Necessary and sufficient conditions for the well e^(−r) − e^(−8r)/2 to bind

In the continuum in three dimensions, H = −∇² − g v(r) (ħ = 1, mass ½), with v(r) = e^(−r) − e^(−8r)/2. For angular momenta ℓ = 0, 1, 3, 4, 6, 7 and 10, bound the coupling at which the first bound state appears.

Bounds and their coefficients are rounded outwards (lower bounds down, sufficient couplings up). The table of lower bounds and the errors come from the printed numbers.

With t = ln r and λ = ℓ + ½, a sector binds exactly when some w(t), which stands for √r times the radial function, has ∫(w′² + λ²w²) dt < g∫q w² dt, where q = r²v. Hölder's inequality and the sharp Sobolev inequality on the line then require g^p I(p) ≥ C(2λ)^(2p−1), with I(p) = ∫q^p dt and C = p^p Γ(p)²/((p − 1)^(p−1) Γ(2p)) (Glaser–Martin–Grosse–Thirring). p = 1 is Bargmann's condition.

I(1) = ∫ [r e^(−r) − r e^(−8r)/2] dr = 1 − 1/128 = 127/128 ≈ 0.992188, so g ≥ 256λ/127
I(5/4) = ∫ r^(3/2) (e^(−r) − e^(−8r)/2)^(5/4) dr ≈ 0.756769, so g ≥ 3.2224λ^(6/5)
I(3/2) = ∫ r²(e^(−r) − e^(−8r)/2)^(3/2) dr ≈ 0.590202, so g ≥ 3.6295λ^(4/3)
I(2) = ∫ [r³e^(−2r) − r³e^(−9r) + r³e^(−16r)/4] dr = 3/8 − 2/2187 + 3/131072 ≈ 0.374108, so g ≥ 3.7757λ^(3/2)
I(3) = ∫ [r⁵e^(−3r) − 3r⁵e^(−10r)/2 + 3r⁵e^(−17r)/4 − r⁵e^(−24r)/8] dr = 40/243 − 9/50000 + 90/24137569 − 5/63700992 ≈ 0.164433, so g ≥ 3.5246λ^(5/3)
I(4) = ∫ [r⁷e^(−4r) − 2r⁷e^(−11r) + 3r⁷e^(−18r)/2 − r⁷e^(−25r)/2 + r⁷e^(−32r)/16] dr ≈ 0.0768579, so g ≥ 3.2588λ^(7/4)
I(6) = ∫ [r¹¹e^(−6r) − 3r¹¹e^(−13r) + 15r¹¹e^(−20r)/4 − 5r¹¹e^(−27r)/2 + 15r¹¹e^(−34r)/16 − 3r¹¹e^(−41r)/16 + r¹¹e^(−48r)/64] dr ≈ 0.0183324, so g ≥ 2.9055λ^(11/6)
p → ∞ is Hardy's bound. q peaks at r ≈ 2.00, where dq/dr = r(4r − 1)e^(−8r) − r(r − 2)e^(−r) vanishes, and q ≤ 0.54135 gives g ≥ 1.8472λ².

The resulting lower bounds on g are:
ℓ | p = 1 | 5/4 | 3/2 | 2 | 3 | 4 | 6 | ∞
0 | 1.00 | 1.402 | 1.4403 | 1.33 | 1.11 | 0.968 | 0.815 | 0.461
1 | 3.02 | 5.24 | 6.23 | 6.93 | 6.92 | 6.62 | 6.11 | 4.15
3 | 7.05 | 14.4 | 19.2 | 24.7 | 28.43 | 29.186 | 28.88 | 22.6
4 | 9.07 | 19.5 | 26.9 | 36.0 | 43.2 | 45.30 | 45.79 | 37.4
6 | 13.1 | 30.4 | 44.0 | 62.5 | 79.7 | 86.2 | 89.85 | 78.0
7 | 15.1 | 36.1 | 53.2 | 77.5 | 101 | 110.7 | 116.8 | 103
10 | 21.1 | 54.1 | 83.4 | 128 | 177 | 199 | 216.4 | 203

Martin's s-wave condition is g² ∫v dr ∫r²v dr ≥ 1. Here ∫v dr = 1 − 1/16 = 15/16 = 0.9375 and ∫r²v dr = 2 − 1/512 = 1023/512 ≈ 1.99805, so g ≥ 0.73.

Any trial w gives a sufficient coupling, the left side's integral over the right's. Calogero's has a kink at r = R, and the Sobolev optimizers are smooth.
ℓ = 0: √min(r/R, R/r) with R = 1.8 gives 1/0.59576, or 1.68. √sech(ln(r/1.7)) gives (3π/8)/0.811516, or 1.4518.
ℓ = 1: min(r/R, R/r)^(3/2) with R = 1.9 gives 3/0.30863, or 9.73. sech(3 ln(r/1.8)/2) gives 4/0.561538, or 7.124.
ℓ = 3: min(r/R, R/r)^(7/2) with R = 2 gives 7/0.14895, or 47.0. sech³(7 ln(r/1.9)/6) gives (64/5)/0.436863, or 29.300.
ℓ = 4: min(r/R, R/r)^(9/2) with R = 2 gives 9/0.11750, or 76.6. sech⁵(9 ln(r/1.9)/10) gives (1536/77)/0.433867, or 45.978.
ℓ = 6: min(r/R, R/r)^(13/2) with R = 2 gives 13/0.082326, or 158.0. sech⁸(13 ln(r/1.9)/16) gives (32768/935)/0.387067, or 90.55.
ℓ = 7: min(r/R, R/r)^(15/2) with R = 2 gives 15/0.071551, or 210. sech⁸(15 ln(r/1.9)/16) gives (98304/2431)/0.342527, or 118.06.
ℓ = 10: min(r/R, R/r)^(21/2) with R = 2 gives 21/0.051325, or 410. sech⁸(21 ln(r/2)/16) gives (688128/12155)/0.252887, or 223.87.

A validated node count gives the true thresholds, and relative errors are measured from the middle of its interval. The table has them for the better upper bound and for the best finite p above. Its last columns share out the latter's loss, unless that is negligible, between the two inequalities, in the true state (uncertified).
ℓ | between | upper bound's error | p | its error | Hölder's share | Sobolev's
0 | 1.44960 and 1.44961 | 0.15% | 3/2 | 0.64% | 83% | 17%
1 | 7.0530 and 7.0531 | 1.0% | 2 | 1.7% | 62% | 38%
3 | 29.2610 and 29.2611 | 0.13% | 4 | 0.26% | 66% | 34%
4 | 45.8947 and 45.8948 | 0.18% | 6 | 0.23% | 59% | 41%
6 | 90.238 and 90.239 | 0.35% | 6 | 0.43% | 56% | 44%
7 | 117.950 and 117.951 | 0.093% | 6 | 0.98% | 54% | 46%
10 | 223.249 and 223.250 | 0.28% | 6 | 3.1% | 53% | 47%